A wire network of eight cells at flux 1/3 per square

· · · 1 · ·
· · 2 1 3 4
5 6 7 8 3 ·

Equal digits mark the unit squares of one cell, and thin wires follow the cells' outlines. With f = 1/3 flux quanta per square, bound the lowest eigenvalue λ of (−i d/ds − a)², where a is the vector potential along a wire and junctions are Kirchhoff. In a superconductor, λ sets the Little–Parks shift of Tc.

Bounds are rounded outwards (lower ones down, upper ones up). Percentages come from the printed bounds.

From the picture's lower left corner, the junctions are at A(3, 2), B(4, 2), C(5, 2), D(1, 1), E(2, 1), F(3, 1), G(4, 1), H(5, 1), I(1, 0), J(2, 0), K(3, 0), L(4, 0). A ring of length P whose flux is δ from an integer costs at least (2πδ/P)². Share out each wire's kinetic energy among rings:

cells enclosed | wires | P | flux | level | share | share×level ≥
1 | AB AF BG FG | 6 | 2/3 | π²/81 | 1/2 | 0.0609
2 | AE AF EF | 4 | 1/3 | π²/36 | 1/2 | 0.1370
3 | BC BG CH GL HL | 6 | 2/3 | π²/81 | 1/2 | 0.0609
4 | CH CH′ | 4 | 1/3 | π²/36 | 1/2 | 0.1370
5 | DI DI′ | 4 | 1/3 | π²/36 | 1/2 | 0.1370
8 | FG FK GL KL | 4 | 1/3 | π²/36 | 1/2 | 0.1370
5, 6 | DE DI′ EJ IJ | 6 | 2/3 | π²/81 | 1/2 | 0.0609
6, 7 | DE DI EF FK IJ JK | 6 | 2/3 | π²/81 | 1/2 | 0.0609
1, 2, 3, 4, 7, 8 | AB AE BC CH′ EJ HL JK KL | 14 | 8/3 | π²/441 | 1/2 | 0.0111

No wire's shares may exceed 1 in all, and each wire collects share×level from every ring through it. The phase θ is for later.

wire | cells beside it | ℓ | θ = 2πf∫x dy | share used | cost per probability
AB | 1 | 3 | −2π/3 | 1 | 0.0609 + 0.0111 = 0.0720
AE | 2 | 2 | −4π/3 | 1 | 0.1370 + 0.0111 = 0.1481
AF | 1, 2 | 1 | −2π | 1 | 0.0609 + 0.1370 = 0.1979
BC | 3 | 1 | 0 | 1 | 0.0609 + 0.0111 = 0.0720
BG | 1, 3 | 1 | −8π/3 | 1 | 0.0609 + 0.0609 = 0.1218
CH | 3, 4 | 1 | −10π/3 | 1 | 0.0609 + 0.1370 = 0.1979
CH′ | 4 | 3 | −4π | 1 | 0.1370 + 0.0111 = 0.1481
DE | 6 | 1 | 0 | 1 | 0.0609 + 0.0609 = 0.1218
DI | 5, 6 | 1 | −2π/3 | 1 | 0.1370 + 0.0609 = 0.1979
DI′ | 5 | 3 | 0 | 1 | 0.1370 + 0.0609 = 0.1979
EF | 2, 7 | 1 | 0 | 1 | 0.1370 + 0.0609 = 0.1979
EJ | 6, 7 | 1 | −4π/3 | 1 | 0.0609 + 0.0111 = 0.0720
FG | 1, 8 | 1 | 0 | 1 | 0.0609 + 0.1370 = 0.1979
FK | 7, 8 | 1 | −2π | 1 | 0.1370 + 0.0609 = 0.1979
GL | 3, 8 | 1 | −8π/3 | 1 | 0.0609 + 0.1370 = 0.1979
HL | 3 | 2 | −10π/3 | 1 | 0.0609 + 0.0111 = 0.0720
IJ | 6 | 1 | 0 | 1 | 0.0609 + 0.0609 = 0.1218
JK | 7 | 1 | 0 | 1 | 0.0609 + 0.0111 = 0.0720
KL | 8 | 1 | 0 | 1 | 0.1370 + 0.0111 = 0.1481

The cheapest wire bounds the whole, so λ ≥ 0.0720, set by AB, BC, EJ, HL and JK. From above, London's trial state has constant modulus. If its phase winds (1, 0, 1, 0, 0, 0, 1, 0) times around the cells, its loop currents 2πj obey Kirchhoff's equations, with lengths as resistances and winding − flux as the source:

6j₁ − j₂ − j₃ − j₈ = 1 − 2/3
−j₁ + 4j₂ − j₇ = −1/3
−j₁ + 6j₃ − j₄ − j₈ = 1 − 2/3
−j₃ + 4j₄ = −1/3
4j₅ − j₆ = −1/3
−j₅ + 4j₆ − j₇ = −1/3
−j₂ − j₆ + 4j₇ − j₈ = 1 − 1/3
−j₁ − j₃ − j₇ + 4j₈ = −1/3

Thus j ≈ (0.0533, −0.0369, 0.0484, −0.0712, −0.1023, −0.0758, 0.1323, −0.0248), and Σj×(right side) ≈ 0.2258. Times 4π², over the total length 27, this gives λ ≤ 0.3302. The windings (1, 0, 1, 0, 0, 1, 0, 0) give the next-lowest value, 0.3602.

Solving on each wire gives an exact count. The levels below k² number Σ⌊kℓ/π⌋ plus the negative pivots of the Hermitian matrix with diagonal Σ cot kℓ and off-diagonals −Σexp(iθ)/sin kℓ.

Here every kℓ is below π, so only the pivots count.

k | pivots, A to L | count
0.4757 | 2.80, 3.66, 2.73, 4.03, 4.73, 5.05, 3.01, 1.16, 2.85, 3.50, 3.65, 0.0023 | 0
0.4758 | 2.80, 3.66, 2.72, 4.03, 4.73, 5.05, 3.01, 1.16, 2.85, 3.50, 3.65, −0.0027 | 1

The count gives 0.226290 ≤ λ ≤ 0.226386. The rings reach 32% of that upper bound, and London's exceeds it by 46%.

The three methods at this and other fields:

flux f | rings' bound, best shares | λ | London's bound | windings
1/20 | 0.0120 | 0.0217 to 0.0218 | 0.0220 | (0, 0, 0, 0, 0, 0, 0, 0)
1/10 | 0.0411 | 0.0834 to 0.0835 | 0.0877 | (0, 0, 0, 0, 0, 0, 0, 0)
1/5 | 0.0887 | 0.197 to 0.198 | 0.248 | (1, 0, 0, 0, 0, 0, 0, 0)
3/10 | 0.109 | 0.233 to 0.234 | 0.343 | (1, 0, 1, 0, 0, 0, 1, 0)
1/3 | 0.0772 | 0.226290 to 0.226386 | 0.331 | (1, 0, 1, 0, 0, 0, 1, 0)
2/5 | 0.0631 | 0.224 to 0.225 | 0.365 | (1, 0, 1, 0, 0, 0, 1, 0)
1/2 | 0.126 | 0.247 to 0.248 | 0.445 | (1, 0, 1, 1, 1, 0, 1, 0)